Quantum Max Cut on a triangle-free graph with 14 vertices and 18 edges

On 14 qubits, hᵢⱼ = (1 − SWAPᵢⱼ)/2 projects on a singlet. Bound the top eigenvalue λ of Σ hᵢⱼ over the 18 edges 1–2, 2–3, 2–7, 2–12, 3–4, 4–5, 4–10, 5–6, 6–7, 6–9, 7–8, 8–9, 9–10, 9–13, 10–11, 11–12, 11–14, 13–14.

Bounds are rounded outwards (lower ones down, upper ones up). Percentages come from the printed bounds, and the share of λ that the matching achieves is rounded down.

Any state's score bounds λ from below. A maximum cut, {1,3,5,7,9,10,12,14} | {2,4,6,8,11,13}, misses 9–10, and scores 17/2 as a product state. Singlets on the matching 1–2, 3–4, 5–6, 7–8, 9–10, 11–12, 13–14 leave 1/4 on the other edges, and score 7 + 11/4 = 9.75.

From above, a star of d edges has Σh ≤ (d+1)/2, so the positive parts of 2⟨h⟩ − 1 form a fractional matching. Its dual, yᵢ + yⱼ ≥ 1 with y = 1 on {2,4,5,7,9,11,13} (0 elsewhere), gives λ ≤ (18 + 7)/2 = 12.5.

Squares of Hermitian operators are nonnegative, and expand by h² = h and {hᵢⱼ, hᵢₖ} = (hᵢⱼ + hᵢₖ − hⱼₖ)/2.
  (7 − 3(h₁,₂ + h₂,₃ + h₂,₁₂) − 2h₂,₇)² = 49 − 21(h₁,₂ + h₂,₃ + h₂,₁₂) − 15h₂,₇ − 4.5(h₁,₃ + h₁,₁₂ + h₃,₁₂) − 3(h₁,₇ + h₃,₇ + h₇,₁₂), weight 13
  (2 − (h₃,₄ + h₄,₅ + h₄,₁₀))² = 4 − 2(h₃,₄ + h₄,₅ + h₄,₁₀) − 0.5(h₃,₅ + h₃,₁₀ + h₅,₁₀), weight 137
  (3 − 2h₅,₆ − (h₆,₇ + h₆,₉))² = 9 − 6h₅,₆ − 3.5(h₆,₇ + h₆,₉) − (h₅,₇ + h₅,₉) − 0.5h₇,₉, weight 45
  (7 − 2h₂,₇ − 3h₆,₇ − 5h₇,₈)² = 49 − 16h₂,₇ − 22.5h₆,₇ − 32.5h₇,₈ − 3h₂,₆ − 5h₂,₈ − 7.5h₆,₈, weight 5
  (6 − 5h₇,₈ − 3h₈,₉)² = 36 − 27.5h₇,₈ − 19.5h₈,₉ − 7.5h₇,₉, weight 3
  (9 − 2h₆,₉ − 4h₈,₉ − 5h₉,₁₀ − 3h₉,₁₃)² = 81 − 20h₆,₉ − 36h₈,₉ − 42.5h₉,₁₀ − 28.5h₉,₁₃ − 4h₆,₈ − 5h₆,₁₀ − 3h₆,₁₃ − 10h₈,₁₀ − 6h₈,₁₃ − 7.5h₁₀,₁₃, weight 6
  (2 − (h₁₀,₁₁ + h₁₁,₁₂ + h₁₁,₁₄))² = 4 − 2(h₁₀,₁₁ + h₁₁,₁₂ + h₁₁,₁₄) − 0.5(h₁₀,₁₂ + h₁₀,₁₄ + h₁₂,₁₄), weight 137
  (5 − 2h₉,₁₃ − 4h₁₃,₁₄)² = 25 − 12h₉,₁₃ − 20h₁₃,₁₄ − 4h₉,₁₄, weight 9
The weighted sum is ≥ 0, with constant 13×49 + 137×4 + 45×9 + 5×49 + 3×36 + 6×81 + 137×4 + 9×25 = 3202. Dropping non-edges, each coefficient of −h should reach 274:
  1–2: 13×21 = 273, short by 1
  2–3: 13×21 = 273, short by 1
  2–7: 13×15 + 5×16 = 275
  2–12: 13×21 = 273, short by 1
  3–4: 137×2 = 274
  4–5: 137×2 = 274
  4–10: 137×2 = 274
  5–6: 45×6 = 270, short by 4
  6–7: 45×3.5 + 5×22.5 = 270, short by 4
  6–9: 45×3.5 + 6×20 = 277.5
  7–8: 5×32.5 + 3×27.5 = 245, short by 29
  8–9: 3×19.5 + 6×36 = 274.5
  9–10: 6×42.5 = 255, short by 19
  9–13: 6×28.5 + 9×12 = 279
  10–11: 137×2 = 274
  11–12: 137×2 = 274
  11–14: 137×2 = 274
  13–14: 9×20 = 180, short by 94
Since h ≤ 1, λ ≤ (3202 + 153)/274 < 12.2446.

Diagonalization certifies 11.0813 ≤ λ ≤ 11.0814. Measured from the lower end, the stars are 13% off and these squares 10%. At level k of a hierarchy, a semidefinite program finds the best sum of squares of degree-k polynomials in Paulis or swaps:
  Pauli level 1 (91 moments): λ ≤ 16.6721, 50% off
  swap level 1 (3094 moments, 8 s): λ ≤ 11.4078, 2.9% off
  Pauli level 2 (3094 moments, 11 s): λ ≤ 11.2163, 1.2% off

Uncertified ⟨h⟩ at swap level 1 (in brackets, the top eigenstate): 0.66 (0.69) on 1–2, 0.62 (0.60) on 2–3, 0.50 (0.49) on 2–7, 0.60 (0.58) on 2–12, 0.69 (0.66) on 3–4, 0.60 (0.62) on 4–5, 0.62 (0.63) on 4–10, 0.72 (0.62) on 5–6, 0.62 (0.66) on 6–7, 0.55 (0.62) on 6–9, 0.76 (0.69) on 7–8, 0.66 (0.73) on 8–9, 0.53 (0.26) on 9–10, 0.54 (0.55) on 9–13, 0.64 (0.66) on 10–11, 0.73 (0.69) on 11–12, 0.52 (0.52) on 11–14, 0.84 (0.82) on 13–14. The relaxation puts 4.024 on the 10 pairs within {5…9}, where a total spin ≥ 1/2 allows (5 − 1)(5 + 3)/8 = 4. That constraint alone gives 11.4052, closing 1% of the gap.

By the printed squares alone, the matching achieves 9.75/12.2446 ≥ 79.6% of λ.